Rydberg blockade on a 5×3 array, at detuning Δ = 0

15 atoms sit on a square grid of spacing 1:
  1  2  3
  4  5  6
  7  8  9
 10 11 12
 13 14 15
A radius of 1.2 blockades 22 pairs: 1–2, 1–4, 2–3, 2–5, 3–6, 4–5, 4–7, 5–6, 5–8, 6–9, 7–8, 7–10, 8–9, 8–11, 9–12, 10–11, 10–13, 11–12, 11–14, 12–15, 13–14, 14–15. No such pair may be doubly excited. In units of half the Rabi frequency, H = −Σ σˣᵢ − Δk on the allowed configurations, where k counts excited atoms and Δ = 0. Bound the lowest energy E₀.

Bounds, including those on Hψ/ψ, ⟨k⟩ and the cliques' levels, are rounded outwards (lower ones down, upper ones up). Widths come from the printed bounds.

Keeping the blockade only inside the cliques {1,4}, {2,3}, {5,6}, {7}, {8,9}, {10,13}, {11,14}, {12,15} enlarges the space, which can only lower the energy. Each clique is then a superatom whose drive grows as √size, with lowest level −√2 > −1.415 and −√1 = −1, so E₀ ≥ −7×1.415 − 1 = −10.905.

Off-diagonal elements are ≤ 0, so E₀ ≥ min Hψ/ψ for any ψ > 0 (Barta). The N(k) configurations with k excitations leave at most F(k) atoms free to be excited. Take ψ = 0.73ᵏ. Then Hψ/ψ (last column) is lowest for an excited set that leaves the most free:
k | N | such a set | its free atoms | F | −k/0.73 − 0.73F ≥
0 | 1 | {} | {1…15} | 15 | −10.95
1 | 15 | {1} | {3,5…15} | 12 | −10.13
2 | 83 | {1,3} | {5,7…15} | 10 | −10.04
3 | 215 | {1,3,5} | {7,9…15} | 8 | −9.95
4 | 276 | {1,3,5,7} | {9,11…15} | 6 | −9.86
5 | 174 | {1,3,5,7,9} | {11,13,14,15} | 4 | −9.77
6 | 53 | {1,3,5,7,9,11} | {13,15} | 2 | −9.68
7 | 9 | {1,3,5,7,9,11,13} | {15} | 1 | −10.32
8 | 1 | {1,3,5,7,9,11,13,15} | {} | 0 | −10.96
So this ψ gives E₀ ≥ −10.96. From above, ψ = 0.65ᵏ weights the rows by N×0.4225ᵏ ≈ 1, 6.34, 14.8, 16.2, 8.79, 2.34, 0.301, 0.0216, 0.00102. The unrounded weights give ⟨k⟩ ≥ 2.678, so E₀ ≤ −(2/0.65)⟨k⟩ ≤ −8.24.

Now let ψ be any function of k. Barta gives E₀ ≥ −9.92 if every ratio r(k) = ψ(k+1)/ψ(k) has F(k)r(k) ≤ 9.92 − k/r(k−1). Rounding each down:
  r(0) = 9.92/15 → 0.661
  r(1) = (9.92 − 1/0.661)/12 → 0.7
  r(2) = (9.92 − 2/0.7)/10 → 0.706
  r(3) = (9.92 − 3/0.706)/8 → 0.708
  r(4) = (9.92 − 4/0.708)/6 → 0.711
  r(5) = (9.92 − 5/0.711)/4 → 0.721
  r(6) = (9.92 − 6/0.721)/2 → 0.799
  r(7) = (9.92 − 7/0.799)/1 → 1.159
and finally 9.92 − 8/1.159 ≈ 3.0 ≥ 0. This is a tridiagonal eigenproblem with squared off-diagonals (k+1)F(k) = 15, 24, 30, 32, 30, 24, 14, 8. Rayleigh's upper bound replaces F(k) by its mean (k+1)N(k+1)/N(k), giving 15, 2²×83/15 ≈ 22.1, 3²×215/83 ≈ 23.3, 4²×276/215 ≈ 20.5, 5²×174/276 ≈ 15.8, 6²×53/174 ≈ 11.0, 7²×9/53 ≈ 8.32, 8²×1/9 ≈ 7.11.

Or each excited atom brings its own factor:
atoms | neighbours | factor | true occupation ≈
1, 3, 13, 15 | 1: {2,4} | 0.75 | 0.35
2, 14 | 2: {1,3,5} | 0.66 | 0.07
4, 6, 10, 12 | 4: {1,5,7} | 0.66 | 0.08
7, 9 | 7: {4,8,10} | 0.75 | 0.31
5, 11 | 5: {2,4,6,8} | 0.75 | 0.29
8 | 8: {5,7,9,11} | 0.66 | 0.06
Of the 827 configurations, none is worse than the first of these three:
  {1,3,5,7,9,11,13,15} excited, none free: −8/0.75 ≥ −10.667
  none excited, all free: −8×0.75 − 7×0.66 ≥ −10.620
  {2,4,6,8,10,12,14} excited, none free: −7/0.66 ≥ −10.607
So E₀ ≥ −10.667, against −10.96 with one factor.

Barta's and Rayleigh's bounds, each optimized separately, with parameters counted after symmetry and widths relative to the 8.4731 that driving provably gains:
  ψ(k), from the two tridiagonal eigenvalues (8 parameters): [−9.9121, −8.2724], 19%
  a factor per excited atom (6 parameters): [−10.6302, −8.4048], 26%
  × a function of k (13 parameters): [−9.6415, −8.4203], 14%
  × a factor per free atom (19 parameters): [−8.7161, −8.4635], 3.0%
  × pair factors at distance 2 in the blockade graph (29 parameters, 0.1 s): [−8.6262, −8.4652], 1.9%
  eigenvector (all 827 configurations): [−8.4732, −8.4731]

Elsewhere ψ(k) gives [−3.26, −3.13] at Δ = −4, [−19.72, −18.52] at Δ = 2 and [−160.40, −160.35] at Δ = 20. For large Δ the ends approach −8Δ − 8/Δ and −8Δ − 7.11/Δ.